Anharmonic zero-point energy of bromoarsine

In dimensionless normal coordinates q ∈ ℝ⁶, without rotational and Coriolis terms, model bromoarsine (SMILES [AsH2]Br) by H = Σωᵢ(pᵢ² + qᵢ²)/2 + V₃ + V₄ + 3Σqᵢ⁶, with pᵢ = −i∂ᵢ. In cm⁻¹, ω₁ = 2170 (As–H stretch), ω₂ = 2160 (As–H stretch), ω₃ = 1001 (bend), ω₄ = 720 (bend), ω₅ = 703 (bend) and ω₆ = 281 (As–Br stretch), and

V₃ = −438q₁²q₂ + 33q₁²q₃ − 284q₁q₄q₅ + 35q₁q₅q₆ − 149q₂³ + 47q₂q₃² + 140q₂q₄² − 33q₂q₄q₆ + 149q₂q₅² + 22q₃q₅² − 19q₄²q₆ − 27q₄q₅² − 20q₅²q₆ − 10q₆³,
V₄ = 14q₁⁴ + 78q₁²q₂² − 37q₁²q₃² − 45(q₁²q₄² + q₁²q₅²) − 0.96q₁²q₆² + 180q₁q₂q₄q₅ + 13q₂⁴ − 28q₂²q₃² − 46q₂²q₄² − 48q₂²q₅² − 0.62q₃⁴ + 2.3q₃²q₄² + 1.3q₃²q₅² + 5.3q₄⁴ + 28q₄²q₅² + 0.57q₄²q₆² + 6.3q₅⁴ + 0.95q₅²q₆² + 0.54q₆⁴.

These are the leading terms, rounded, of a fit to B3LYP/def2-TZVPP gradients, and the sextic wall is added by hand. Bound the lowest eigenvalue E. All claims are about this model, not about experiment.

Bounds, including any figure marked "at least", are rounded outwards (lower ones down, upper ones up), and the threshold for t is rounded up. Widths and percentages come from the printed numbers.

The wall is needed. Without it, the potential along q = t(0, 0, 1, 0, 0, 0) is 500.5t² − 0.62t⁴, negative beyond t = 28.5, so a wave packet moved out there has arbitrarily low energy.

The harmonic ground state has energy 3517.5, plus ¾(14 + 13 − 0.62 + 5.3 + 6.3 + 0.54) + ¼(78 − 37 − 90 − 0.96 − 28 − 46 − 48 + 2.3 + 1.3 + 28 + 0.57 + 0.95) = −5.82 from V₄ and 33.75 from the wall. So E ≤ 3545.43. At second order, V₃'s mean slopes lower this by 274.5²/4320 + 27.5²/2002 + 13.5²/1440 + 34.5²/562 = 20.06, and its three-quantum states by 16.28 (7.38 from q₁²q₂). The result, 3509.09, is no bound.

For polynomials Wᵢ(q), ‖(∂ᵢ + Wᵢ)ψ‖² ≥ 0 says that pᵢ² ≥ ∂ᵢWᵢ − Wᵢ². So E ≥ L if the potential plus Σωᵢ(∂ᵢWᵢ − Wᵢ²)/2 − L is a sum of squares. A semidefinite program finds W and Gram matrices of sizes 50 and 34, which are then made exact and checked. The slack is the distance from L to the best upper bound, 3509.42, relative to the 36.0 by which the harmonic state lies above that.

terms in Wᵢ | coefficients | L | slack | time
linear | 24 | 2119.2 | 3860% | 1.1 s
linear, and qᵢ², qᵢ³ | 34 | 2743.0 | 2130% | 1.0 s
any quadratic (without qᵢ³) | 92 | 2668.9 | 2330% | 1.2 s
cubic in qᵢ and one other mode | 132 | 3381.9 | 354% | 1.2 s
any cubic | 268 | 3492.6 | 47% | 3.3 s

Ritz's method gives E ≤ 3524.95 with up to 2 quanta (28 states), 3509.77 with up to 4 quanta (210 states), 3509.50 with up to 6 quanta (924 states) and 3509.42 with up to 10 quanta (8008 states).

The last certificate's largest terms are

W₁ ≈ 0.997q₁ − 0.135q₁q₂ − 0.066q₄q₅ + 0.02q₂q₄q₅
W₂ ≈ 0.992q₂ − 0.098 − 0.067q₂² − 0.06q₁²
W₃ ≈ 1.003q₃ + 0.03q₂q₃ − 0.028q₁²q₃ + 0.019
W₄ ≈ 0.993q₄ − 0.095q₁q₅ + 0.093q₂q₄ + 0.045q₁q₂q₅
W₅ ≈ 0.991q₅ + 0.104q₂q₅ − 0.098q₁q₄ + 0.046q₁q₂q₄
W₆ ≈ 1.026q₆ − 0.083 + 0.031q₆³ − 0.03q₆²

To first order, −438q₁²q₂ calls for 2·(−438)/6500 = −0.13 as the coefficient of q₁q₂ in W₁; the optimum has −0.13. The dual program is a relaxation: it minimizes the energy over moments of q that obey just these inequalities. The next table gives the fall in L when one Wᵢ alone is kept linear, and uncertified moments for linear W / cubic W / the best Ritz state.

mode | loss | ⟨q⟩ | ⟨q²⟩ | ⟨q⁴⟩
1 (2170) | 49 | 0 | 0.830 / 0.517 / 0.510 | 6.95 / 0.77 / 0.78
2 (2160) | 94 | −0.129 / 0.126 / 0.122 | 0.834 / 0.534 / 0.524 | 6.89 / 0.83 / 0.83
3 (1001) | 3.3 | −0.095 / −0.029 / −0.028 | 0.687 / 0.506 / 0.499 | 4.56 / 0.77 / 0.74
4 (720) | 5.6 | 0.100 / 0.019 / 0.018 | 1.210 / 0.500 / 0.490 | 14.31 / 0.76 / 0.70
5 (703) | 5.6 | 0 | 1.229 / 0.499 / 0.490 | 14.85 / 0.76 / 0.70
6 (281) | 4.2 | 0.036 / 0.105 / 0.097 | 0.554 / 0.484 / 0.471 | 1.46 / 0.70 / 0.64

Of the first row's slack, the second row (one-mode terms) removes 45%, and the fourth (those and pairs of modes) 91%. For this model of bromoarsine, 3492.6 ≤ E ≤ 3509.42, a width of 0.48% of E. The harmonic value 3517.5 is too high by at least 8.0, and the second-order one is not excluded. With the wall raised from 3, the same methods give [3532, 3567] (width 35) at 9 and [3644, 3713] (width 69) at 30.

Gaps and ratios use the printed bounds unless stated. Intermediate decimals and uncertified values are each rounded from full precision, but the second-order result uses the printed terms. The final lower bound is the row 'any cubic', and needs its whole certificate, not just the terms printed.